A lower bound worked in full for HSiSi with Si2–H at 3 Å, (3e, 3o)

The model geometry is linear, with these bond lengths in Å: Si1–Si2 2.13; Si2–H 1.50. From there Si2–H is set to 3 Å, the pieces moving rigidly. H is the Coulomb Hamiltonian of 3 electrons in the 3 natural orbitals of a ²B₁ CASSCF/cc-pVDZ solution, with 13 inner orbitals (8 a₁, 2 b₁, 3 b₂) kept full.

Orbitals (C2v labels; main atomic weights):
1 (a₁): σ(Si1–Si2, Si2–H); H 1s 49%, Si2 3p 28%
2 (b₁): π(Si1–Si2); Si2 3p 52%, Si1 3p 46%
3 (a₁): mixed σ; H 1s 49%, Si2 3p 22%

With E_pq = Σ_σ a†_pσ a_qσ, and leaving out the constant energy of the nuclei and inner orbitals, H = Σ h_pq E_pq + ½ Σ (pq|rs)(E_pq E_rs − δ_qr E_ps). The integrals below, rounded to whole millihartrees (mEh), define this finite model, whose lower bounds say nothing about the continuum. Those not related to them by permutation symmetry are zero.
h₁₁ = −817, h₂₂ = −720, h₃₃ = −754, h₁₃ = −13
(11|11) = 315, (22|22) = 311, (33|33) = 325, (11|22) = 202, (11|33) = 317, (22|33) = 209
(12|12) = 6, (13|13) = 155, (23|23) = 7
(11|13) = 79, (12|23) = −6, (13|22) = −72, (13|33) = 77

Enclose its lowest doublet energy E by a trial state and a certificate short enough to check.

Energy bounds are rounded outwards (lower ones down, upper ones up), and floors on eigenvalues and the certificate's constant are rounded down. Gaps come from the printed energies.

The determinant Φ with occupations |210⟩ has E₀ = 2h₁₁ + h₂₂ + (11|11) + 2(11|22) − (12|12) = −1641. These orthogonal functions have its spin:
E₃₁²Φ/2, with coupling to Φ (13|13) = 155, lies −2h₁₁ + 2h₃₃ − (11|11) + (33|33) − 2(11|22) + 2(22|33) + (12|12) − (23|23) = 149 above it
On Φ and these, H − E₀ has the lower triangle [0; 155, 149]. The coefficients 1, −0.63 give E ≤ −1641 − 136.1619/1.3969 ≤ −1738.47. Full CI, which is numerically exact, gives E ≤ −1741.858, so the correlation energy E₀ − E is 100.858 mEh.

On 3 electrons, H is a sum over pairs of K = (h + h′)/2 + v, where h and h′ act on the pair's two electrons and v is their repulsion. A doublet has on average 1.5 singlet and 1.5 triplet pairs. Each costs at least K's lowest eigenvalue for its spin (the D condition). The normalized pair 11 has 2×(−817)/2 + 315 = −502.0, and 12 has (−817 − 720)/2 + 202 ± 6. Here are K's blocks, as rounded lower triangles, each with a floor on its eigenvalues that was proved by exact elimination.
Singlet 11, 13, 22, 33: [−502.0; 102.5, −313.5; 6.0, −8.5, −409.0; 155.0, 99.7, 7.0, −429.0] ≥ −626.2
Singlet 12, 23: [−560.5; −84.5, −521.0] ≥ −627.6
Triplet 12, 23: [−572.5; 72.5, −535.0] ≥ −628.7
Triplet 13: −623.5
So E ≥ −1.5×627.6 − 1.5×628.7 ≥ −1884.5, a gap of 141% of the correlation energy.

Holes give the Q condition. The full shell has the Fock elements F₁₁ = −817 + 315 + 2×202 − 6 + 2×317 − 155 = 375, F₂₂ = −720 + 311 + 2×202 − 6 + 2×209 − 7 = 400, F₃₃ = −754 + 325 + 2×317 − 155 + 2×209 − 7 = 461 and F₁₃ = 5, and the energy tr(h + F) = −1055. Its 3 holes have −F for h and the same repulsion, and form 1.5 singlet and 1.5 triplet pairs.
Singlet 11, 13, 22, 33: [−60.0; 108.2, 54.0; 6.0, −8.5, −89.0; 155.0, 105.4, 7.0, −136.0] ≥ −258.8
Singlet 12, 23: [−179.5; −80.5, −214.5] ≥ −279.4
Triplet 12, 23: [−191.5; 68.5, −228.5] ≥ −281.0
Triplet 13: −256.0
So E ≥ −1055 − 1.5×279.4 − 1.5×281.0 = −1895.6, a gap of 152%.

Subtracting squares first does better. Let γ_pq = ⟨E_pq⟩ and Γ_pq,rs = Σ_στ ⟨a†_pσ a†_qτ a_sτ a_rσ⟩ = Γ_qp,sr = Γ_rs,pq in a real state, so that ⟨H⟩ = Σ h_pq γ_pq + ½ Σ (pr|qs) Γ_pq,rs. ‖B‖² is ⟨B†B⟩ summed over any spin components, and P†_pq = a†_p↑a†_q↓ + a†_q↑a†_p↓ (one term if p = q).
s₁ = ‖P†₁₁ + 0.79P†₁₃ + 0.62P†₃₃‖² = 2.6326 − 1.6241γ₁₁ − 1.0085γ₃₃ − 2.5596γ₁₃ + 0.5Γ₁₁,₁₁ + 0.6241Γ₁₃,₁₃ + 0.6241Γ₁₃,₃₁ + 0.1922Γ₃₃,₃₃ + 1.58Γ₁₁,₁₃ + 0.62Γ₁₁,₃₃ + 0.9796Γ₁₃,₃₃
s₂ = ‖P†₁₃ − 0.56P†₁₁ − 0.36P†₃₃‖² = 2.4432 − 1.3136γ₁₁ − 1.1296γ₃₃ + 1.84γ₁₃ + 0.1568Γ₁₁,₁₁ + Γ₁₃,₁₃ + Γ₁₃,₃₁ + 0.0648Γ₃₃,₃₃ − 1.12Γ₁₁,₁₃ + 0.2016Γ₁₁,₃₃ − 0.72Γ₁₃,₃₃

In ⟨H⟩ − 120s₁ − 9.3s₂, these coefficients change:
constant: −2.6326×120 − 2.4432×9.3 ≥ −338.64
γ₁₁: −817 + 1.6241×120 + 1.3136×9.3 ≈ −609.89
γ₃₃: −754 + 1.0085×120 + 1.1296×9.3 ≈ −622.47
γ₁₃: −26 + 2.5596×120 − 1.84×9.3 = 264.04
Γ₁₁,₁₁: 157.5 − 0.5×120 − 0.1568×9.3 ≈ 96.04
Γ₁₃,₁₃: 317 − 0.6241×120 − 9.3 ≈ 232.81
Γ₁₃,₃₁: 155 − 0.6241×120 − 9.3 ≈ 70.81
Γ₃₃,₃₃: 162.5 − 0.1922×120 − 0.0648×9.3 ≈ 138.83
Γ₁₁,₁₃: 158 − 1.58×120 + 1.12×9.3 ≈ −21.18
Γ₁₁,₃₃: 155 − 0.62×120 − 0.2016×9.3 ≈ 78.73
Γ₁₃,₃₃: 154 − 0.9796×120 + 0.72×9.3 ≈ 43.14
Sharing each, unrounded, among its equal moments gives new integrals, and a new K.
Singlet 11, 13, 22, 33: [−417.81; 78.37, −312.57; 6.00, −8.49, −409.00; 78.73, 123.86, 7.00, −344.81] ≥ −468.13
Singlet 12, 23: [−456.95; −11.99, −455.24] ≥ −468.12
Triplet 12, 23: [−468.95; −0.01, −469.24] ≥ −469.25
Triplet 13: at least −454.19
So E ≥ −338.64 − 1.5×468.13 − 1.5×469.25 = −1744.71, a gap of 2.8%, and with the short trial state −1744.71 ≤ E ≤ −1738.47.

What each square buys, with the weights optimized afresh each time:
square | E ≥ with those up to it | E ≥ with all but it
s₁ | −1749.7 | −1884.3
s₂ | −1744.7 | −1749.7

A semidefinite program over all squares of aa, a†a† and a†a (DQG) certifies −1743.709 (a gap of 1.8%, in 0.01 s). Adding T1 and T2′, the sums of two squares of cubic operators whose three-electron terms cancel, gives −1741.859 (exact but for rounding).